Temple and Schur bounds for Ni₄Cr as a four-armed star

Sites 1, 2, 4, 5 are Ni²⁺ (s = 1); site 3 is Cr³⁺ (s = 3/2). H = Σ J Sᵢ·Sⱼ over 4 bonds (model values, cm⁻¹):
J = 12 on 1–5
J = 11 on 1–4
J = 10 on 1–2
J = 7 on 1–3
Bound E(S), the lowest energy of total spin S, and find the ground state's spin.

Bounds are rounded outwards (lower ones down, upper ones up), and the squared elements w and the terms of Schur's sum are rounded up. Errors and differences come from the printed numbers.

With S(…) summing spins, H is H₀ = 10 S₁·S(2,3,4,5) plus V = −3 S₁·S₃ + S₁·S₄ + 2 S₁·S₅. If S(2,5), S(2,4,5) and S(2,3,4,5) have spins a, b and c, H₀ has Kambe's levels ε = −5 c(c+1) + 5 S(S+1) − 10. Piece by piece,
  S₁·S(4,5) ≥ −1×(2 + 1) = −3
  −3 S₁·S₃ ≥ −3×1×(3/2) = −4.5
  S₁·S₅ ≥ −1×(1 + 1) = −2
Pairs in several pieces get their full J: 2×1 = 2 on 1–5. So V ≥ −3 − 4.5 − 2 = −9.5.

By Weyl, a sector's nth level is at least its nth ε − 9.5; ρ is this bound for n = 2. Its first Kambe state has ⟨H⟩ = η ≥ E, where each bond of V adds J × projection factors × the dot product of the groups it joins. V's squared elements w to other states follow from 6j symbols, and only nonzero ones are listed. Temple gives E ≥ η − Σw/(ρ − η) if η < ρ. The Schur complement gives E ≥ L if L < ρ and Σ w/(ε − 9.5 − L) ≤ η − L.

S = 7/2, 10 multiplets: (a, b, c) = (2, 3, 9/2) at ε = −55, (1, 2, 7/2) at −10, (2, 2, 7/2) at −10, (2, 3, 7/2) at −10, …
  η = −55 − 3×(1/3)×(−11/2) + 1×(2/9)×(−11/2) + 2×(2/9)×(−11/2) = −319/6, between −53.16667 and −53.16666, and ρ = −19.5.
  To (1, 2, 7/2) at −10: w = 2²×35/72 < 1.9445
  To (2, 3, 7/2) at −10: w = (−3×3 − 1 − 2)²×35/324 < 15.556
  Temple: E ≥ −53.16667 − 17.5005/33.66666 ≥ −53.687.
  Schur: L = −53.679 works, as 1.9445/34.179 + 15.556/34.179 ≤ 0.0569 + 0.45514 = 0.51204 ≤ 0.51233.

S = 5/2, 16 multiplets: (a, b, c) = (1, 2, 7/2) at ε = −45, (2, 2, 7/2) at −45, (2, 3, 7/2) at −45, (0, 1, 5/2) at −10, …
  η = −45 − 3×(3/7)×(−9/2) + 1×(2/7)×(−9/2) + 2×(1/7)×(−9/2) = −585/14, between −41.7858 and −41.7857. The lowest ε is degenerate, so Weyl's E ≥ −54.5 stands.

S = 3/2, 18 multiplets: (a, b, c) = (0, 1, 5/2) at ε = −35, (1, 1, 5/2) at −35, (2, 1, 5/2) at −35, (1, 2, 5/2) at −35, …
  η = −35 − 3×(3/5)×(−7/2) + 1×(2/5)×(−7/2) + 0 = −30.1. The lowest ε is degenerate, so Weyl's E ≥ −44.5 stands.

Diagonalization certifies −53.57155 ≤ E(7/2) ≤ −53.57154. Errors from that upper end, relative to η − E ≈ −53.16666 + 53.57154 = 0.40488, with Schur and Ritz keeping the lowest Kambe states exactly:
  Weyl: ≥ −64.5 (2699%)
  Temple: ≥ −53.687 (29%)
  1 state: ≥ −53.679 (27%), ≤ −53.16666 (100%)
  4 states: ≥ −53.57220 (0.16%), ≤ −53.5672 (1.1%)
With the true second level, about −10.638, in place of ρ, Temple's formula would give −53.16666 − 17.5005/42.52866 ≈ −53.5782, an error of 1.6%.

For other spins Weyl gives E(1/2) ≥ −34.5 from (1, 0, 3/2), E(9/2) ≥ −19.5 from (2, 3, 9/2), E(11/2) ≥ 35.5 from (2, 3, 9/2). That leaves S = 5/2 and 7/2 open. With every sector diagonalized, E(7/2) ≤ −53.57154 and any other spin has E ≥ −46.0339, so 7/2 is lowest, by at least 7.53764 cm⁻¹.